The saturation field of a Heisenberg magnet on an infinite diamond chain

Site i has spin sᵢ and spin vector Sᵢ (ħ = 1). H is the sum of h over all shifts of the site numbers by multiples of 3. When −BΣᵢ Sᵢᶻ is added, the fully polarized state is a ground state exactly when B ≥ B*. Enclose B* for
  (a) h = 3S₁·S₂ + 3S₁·S₃ + 2S₂·S₃ + S₂·S₄ + S₃·S₄, with all spins 1/2
  (b) h = 2S₁·S₂ + 2S₁·S₃ + S₂·S₃ + S₂·S₄ + S₃·S₄, with all spins 1
  (c) h = S₁·S₂ + S₁·S₃ + 3S₂·S₃ + 2S₂·S₄ + 2S₃·S₄, with spin 3/2 on site 1; 1 on sites 2 and 3
  (d) h = S₁·S₂ + S₁·S₃ + S₂·S₃ + S₂·S₄ + S₃·S₄, with all spins 1

(a) Put nᵢ = sᵢ − Sᵢᶻ ≥ 0 and let J be the couplings. Counted from the polarized state, the energy is Σ Jnᵢnⱼ + Σ (B − Σⱼ Jsⱼ)nᵢ plus the transverse exchange. With |A|² = A†A, that exchange is the cross part of W/2, where
  W = |S₁⁺ + 2S₂⁺|² + |S₁⁺ + 2S₃⁺|² + |S₁⁺ + S₂⁺ + S₃⁺|² + |S₂⁺ + S₃⁺ + S₄⁺|² + translates.
The rest of W is Σ κᵢSᵢ⁻Sᵢ⁺, and Sᵢ⁻Sᵢ⁺ = nᵢ(2sᵢ + 1 − nᵢ) ≤ 2sᵢnᵢ. Both W and Σ Jnᵢnⱼ are nonnegative and can be dropped. So no number of flips lowers the energy once B ≥ Σⱼ Jsⱼ + κᵢsᵢ at every site:
site | Σⱼ Jsⱼ | κᵢ | field
1 | 4 | 1 + 1 + 1 + 1 = 4 | 6
2 | 3 | 4 + 1 + 1 = 6 | 6
3 | 3 | 4 + 1 + 1 = 6 | 6
So B* ≤ 6.

One magnon, made by Σ uᵢSᵢ⁻, lowers the energy if B < Σ Jsᵢsⱼ(uᵢ − uⱼ)²/Σ sᵢuᵢ². With u = (2, −1, −1) in every cell,
  B* ≥ [2·3²]/[(1/2)·2² + 1²] = 6. The bounds meet, so B* = 6.

(b) Now
  W = |S₁⁺ + 2S₂⁺|² + |S₁⁺ + 2S₃⁺|² + |S₂⁺ + S₃⁺ + S₄⁺|² + translates.
It is enough that B reach these fields:
site | Σⱼ Jsⱼ | κᵢ | field
1 | 6 | 1 + 1 + 1 = 3 | 9
2 | 4 | 4 + 1 = 5 | 9
3 | 4 | 4 + 1 = 5 | 9
So B* ≤ 9.

With u = (2, −1, −1) in every cell,
  B* ≥ [6·3²]/[2² + 2·1²] = 9. The bounds meet, so B* = 9.

(c) Now
  W = |S₁⁺ + S₂⁺ + S₃⁺|² + 2|S₂⁺ + S₃⁺ + S₄⁺|² + translates.
It is enough that B reach these fields:
site | Σⱼ Jsⱼ | κᵢ | field
1 | 6 | 1 + 2 = 3 | 21/2
2 | 15/2 | 1 + 2 = 3 | 21/2
3 | 15/2 | 1 + 2 = 3 | 21/2
So B* ≤ 21/2.

With u = (−2, −1, 4) in every cell,
  B* ≥ [(9/2)·1² + (9/2)·6² + 3·5²]/[(3/2)·2² + 1² + 4²] = 21/2 = 10.5. The bounds meet, so B* = 21/2 = 10.5.

(d) Now
  W = (1/2)|S₁⁺ + 2S₂⁺|² + (1/2)|S₁⁺ + 2S₃⁺|² + |S₂⁺ + S₃⁺ + S₄⁺|² + translates.
It is enough that B reach these fields:
site | Σⱼ Jsⱼ | κᵢ | field
1 | 4 | 1/2 + 1/2 + 1 = 2 | 6
2 | 3 | 2 + 1 = 3 | 6
3 | 3 | 2 + 1 = 3 | 6
So B* ≤ 6.

With u = (2, −1, −1) in every cell,
  B* ≥ [4·3²]/[2² + 2·1²] = 6. The bounds meet, so B* = 6.